Magnetization steps of spins 1/2 on a pair of 6-rings joined through a linking site

All 13 sites have spin s = 1/2. H = Σ J Sᵢ·Sⱼ over 14 bonds:
J = 1 on 1–2, 1–6, 1–13, 2–3, 3–4, 4–5, 5–6, 7–8, 7–12, 7–13, 8–9, 9–10, 10–11, 11–12
Bound the lowest energy E(S) of each total spin. With M the total Sᶻ, which M are provably the ground state's in H − hM?

Bounds on E(S) are rounded outwards (lower ones down, upper ones up), and the largest ε is rounded up. Gaps, steps and percentages come from the printed numbers.

The polarized state has E(13/2) = 14×0.25 = 3.5. A magnon Σ uᵢS⁻ᵢ lowers this by ε if εuᵢ = Σⱼ J sⱼ(uᵢ − uⱼ). Here Σⱼ J sⱼ is 1.5 on {1,7} and 1 on {2…6,8…13}, which leads to ε(ε − 1/2)²(ε − 1)(ε − 3/2)²(ε³ − (9/2)ε² + (23/4)ε − 13/8)(ε⁴ − (9/2)ε³ + (25/4)ε² − (21/8)ε + 1/8) = 0. The largest ε is the top root of ε³ − (9/2)ε² + (23/4)ε − 13/8, just under 2.3376. Magnons are bosons whose hard cores and SᶻSᶻ repulsion (J > 0) only raise the energy, so E(13/2 − k) ≥ 3.5 − 2.3376k, and ε is the saturation field.

For S = 5/2, split H − 2M into solvable pieces, whose minima add up to a lower bound. S(A) sums the spins on the sites A, and a ⊗ b → c gives the sizes of two spins and of their sum. M′ is a piece's own M:
  (1/3) S₁·S₂ − (1/3)M′ is least at 1/2 ⊗ 1/2 → 0: (1/3)×(−3/4) − (1/3)×0 = −1/4; likewise S₁·S₆, S₇·S₈ and S₇·S₁₂
  (1/3) S₁·S₁₃ − (1/3)M′ is least at 1/2 ⊗ 1/2 → 0: (1/3)×(−3/4) − (1/3)×0 = −1/4; likewise S₇·S₁₃
  S₂·S₃ − M′ is least at 1/2 ⊗ 1/2 → 0: −3/4 − 1×0 = −3/4; likewise S₅·S₆, S₈·S₉ and S₁₁·S₁₂
  S₃·S₄ − M′ is least at 1/2 ⊗ 1/2 → 0: −3/4 − 1×0 = −3/4; likewise S₄·S₅, S₉·S₁₀ and S₁₀·S₁₁
  (2/9) S₁·S(2,6) − (1/3)M′ is least at 1/2 ⊗ 1 → 1/2: (2/9)×(−1) − (1/3)×(1/2) = −7/18; likewise S₇·S(8,12)
  (2/9) S₁·S(2,13) − (1/3)M′ is least at 1/2 ⊗ 1 → 1/2: (2/9)×(−1) − (1/3)×(1/2) = −7/18; likewise S₁·S(6,13), S₇·S(8,13) and S₇·S(12,13)
  (2/9) S₁·S(2,6,13) is least at 1/2 ⊗ 3/2 → 1: (2/9)×(−5/4) = −5/18; likewise S₇·S(8,12,13)
Bonds in several pieces get their full J: 1/3 + 3×2/9 = 1 on 1–2, 1–13 (and bonds equivalent by symmetry). The pieces' fields total 6×1/3 = 2 on 1, 7, 13; 1 + 3×1/3 = 2 on 2, 6, 8, 12; 2×1 = 2 on 3, 4, 5, 9, 10, 11. The sum is −4×1/4 − 2×1/4 − 4×3/4 − 4×3/4 − 2×7/18 − 4×7/18 − 2×5/18 = −187/18, so at M = S, E(S) ≥ −187/18 + 2S.

A moment bound minimizes ⟨H⟩ requiring only ⟨O†O⟩ ≥ 0 for spin polynomials O of a given degree (at degree 3, scalars and vectors on connected sites), and that S² acts as S(S+1) in the moments used. From degree 2 it also uses two facts about a sector's lowest state: ⟨[H, Sᵢ·Sⱼ×Sₖ]⟩ = 0, and ⟨[O, [H, O]]⟩ ≥ 0 for O = Σ c Sᵢ·Sⱼ. At S = 5/2 the sizes are 23 (<0.1 s), 426 (0.4 s) and 599 (0.8 s) moments. Certified bounds on E(S), with the pieces retuned for each S:
S | multiplets | magnons ≥ | pieces ≥ | degree 1 ≥ | degree 2 ≥ | degree 3 ≥ | trial ≤
11/2 | 12 | 1.162 | 1.055 | −4.877 | 1.162 | 1.162 | 1.163
9/2 | 65 | −1.176 | −1.389 | −6.672 | −1.003 | −0.952 | −0.934
7/2 | 208 | −3.513 | −3.389 | −8.126 | −2.879 | −2.767 | −2.694
5/2 | 429 | −5.851 | −5.389 | −9.243 | −4.429 | −4.387 | −4.365
3/2 | 572 | −8.188 | −6.500 | −10.032 | −5.443 | −5.366 | −5.296
1/2 | 429 | −10.526 | −6.500 | −10.501 | −6.030 | −6.022 | −6.020

Relative to the spectrum's width, about 3.5 + 6.02 = 9.52, the worst gaps to the trial energies are 47% for magnons (at S = 1/2), 13% for pieces (at S = 3/2), 63% for degree 1 (at S = 11/2), 1.9% for degree 2 (at S = 7/2) and 0.77% for degree 3 (at S = 7/2).

M = S is lowest wherever its trial energy − hS is below the lower bound − hS′ of every other spin S′. That proves these steps below saturation:
  M = 1/2 between h = 0 and −5.366 + 6.02 = 0.654
  M = 3/2 between h = −5.296 + 6.022 = 0.726 and −4.387 + 5.296 = 0.909
  M = 5/2 between h = −4.365 + 5.366 = 1.001 and −2.767 + 4.365 = 1.598
  M = 7/2 between h = −2.694 + 4.387 = 1.693 and −0.952 + 2.694 = 1.742
  M = 9/2 between h = −0.934 + 2.767 = 1.833 and 1.162 + 0.934 = 2.096
  M = 11/2 between h = 1.163 + 0.952 = 2.115 and 3.5 − 1.163 = 2.337
The widest of these, at 1/13 of the full M, spans 28% of the saturation field. The graph is bipartite, so Lieb–Mattis gives S = 1/2 at h = 0 without any numerics.